A particle in a wavy disc with the harmonics 2 and 3

A hard wall follows (ρ cos t, ρ sin t), with ρ = 1 + 0.1 cos 2t + 0.1 cos 3t. Bound the lowest eigenvalue λ of the continuum −∇² inside.

Bounds, including those on the sums u and v, are rounded outwards (lower ones down, upper ones up). Percentages come from the printed bounds.

The area is 1.01π, so Faber–Krahn gives λ ≥ 5.725. In polar coordinates, these two sums solve −∇²ψ = k²ψ exactly, for k = 2.41 and 2.5:

u = J₀(2.41r) − 0.05 J₁(2.41r) cos θ + 0.28 J₂(2.41r) cos 2θ + 0.64 J₃(2.41r) cos 3θ − 0.21 J₄(2.41r) cos 4θ − 1.3 J₅(2.41r) cos 5θ
v = J₀(2.5r) − 0.04 J₁(2.5r) cos θ + 0.31 J₂(2.5r) cos 2θ + 0.59 J₃(2.5r) cos 3θ − 0.19 J₄(2.5r) cos 4θ − 1.1 J₅(2.5r) cos 5θ

Along the part of the wall that symmetry doesn't repeat, with each term rounded to three decimals and left out if that gives zero:

t | r | u on the wall | v on the wall
0° | 1.200 | −0.221 − 0.019 + 0.135 + 0.185 − 0.025 − 0.048 = 0.007 | −0.260 − 0.014 + 0.151 + 0.182 − 0.025 − 0.047 = −0.013
15° | 1.157 | −0.181 − 0.020 + 0.116 + 0.122 − 0.011 − 0.011 = 0.015 | −0.222 − 0.015 + 0.130 + 0.121 − 0.011 − 0.011 = −0.008
30° | 1.050 | −0.063 − 0.021 + 0.063 + 0.008 + 0.023 = 0.010 | −0.108 − 0.016 + 0.072 + 0.008 + 0.023 = −0.021
45° | 0.929 | 0.088 − 0.019 − 0.077 + 0.011 + 0.011 = 0.014 | 0.043 − 0.015 − 0.077 + 0.011 + 0.011 = −0.027
60° | 0.850 | 0.196 − 0.014 − 0.051 − 0.088 + 0.004 − 0.005 = 0.042 | 0.152 − 0.011 − 0.059 − 0.088 + 0.004 − 0.005 = −0.007
75° | 0.843 | 0.206 − 0.007 − 0.087 − 0.061 − 0.004 − 0.009 = 0.038 | 0.163 − 0.006 − 0.101 − 0.061 − 0.004 − 0.010 = −0.019
90° | 0.900 | 0.128 − 0.109 − 0.010 = 0.009 | 0.083 − 0.125 − 0.010 = −0.052
105° | 0.984 | 0.017 + 0.007 − 0.103 + 0.087 − 0.006 + 0.019 = 0.021 | −0.028 + 0.005 − 0.118 + 0.087 − 0.007 + 0.019 = −0.042
120° | 1.050 | −0.063 + 0.012 − 0.063 + 0.142 + 0.008 + 0.013 = 0.049 | −0.108 + 0.009 − 0.072 + 0.142 + 0.008 + 0.013 = −0.008
135° | 1.071 | −0.088 + 0.017 + 0.105 + 0.017 − 0.021 = 0.030 | −0.132 + 0.013 + 0.104 + 0.018 − 0.021 = −0.018
150° | 1.050 | −0.063 + 0.021 + 0.063 + 0.008 − 0.023 = 0.006 | −0.108 + 0.016 + 0.072 + 0.008 − 0.023 = −0.035
165° | 1.016 | −0.022 + 0.025 + 0.106 − 0.094 − 0.007 + 0.006 = 0.014 | −0.068 + 0.019 + 0.121 − 0.093 − 0.007 + 0.006 = −0.022
180° | 1.000 | −0.003 + 0.026 + 0.121 − 0.128 − 0.014 + 0.022 = 0.024 | −0.048 + 0.020 + 0.138 − 0.128 − 0.014 + 0.021 = −0.011

A fine grid with a bound on the second derivative proves u ≥ 0.0049 and v ≤ −0.0053 on the whole wall. As v(0) = 1, a nodal domain of v lies inside, so λ ≤ 2.5² = 6.25. If u were negative somewhere inside, that nodal domain would have the level 2.41², and so by Faber–Krahn an area of at least 0.9957π. For r ≤ 0.15, |Jₘ(x)| ≤ (x/2)ᵐ/m! gives u ≥ J₀(0.3615) − 0.015 > 0. The remaining area 0.9875π is too small. So u is positive, and by Barta λ ≥ 2.41² = 5.8081. Linear programs for the coefficients, which must leave a margin for the gaps in the grid, give:

highest order | lower | upper | gap/upper | time
0 | 4.01 | 8.27 | 52% | 0.1 s
1 | 4.55 | 7.51 | 39% | 0.2 s
2 | 4.85 | 7.26 | 33% | 0.2 s
4 | 5.77 | 6.28 | 8.1% | 0.3 s
7 | 5.94 | 6.11 | 2.8% | 0.5 s
11 | 6.004 | 6.041 | 0.61% | 0.6 s
17 | 6.0175 | 6.0274 | 0.16% | 1.0 s

The best lower bound, 6.0175, beats Faber–Krahn by 5.1%.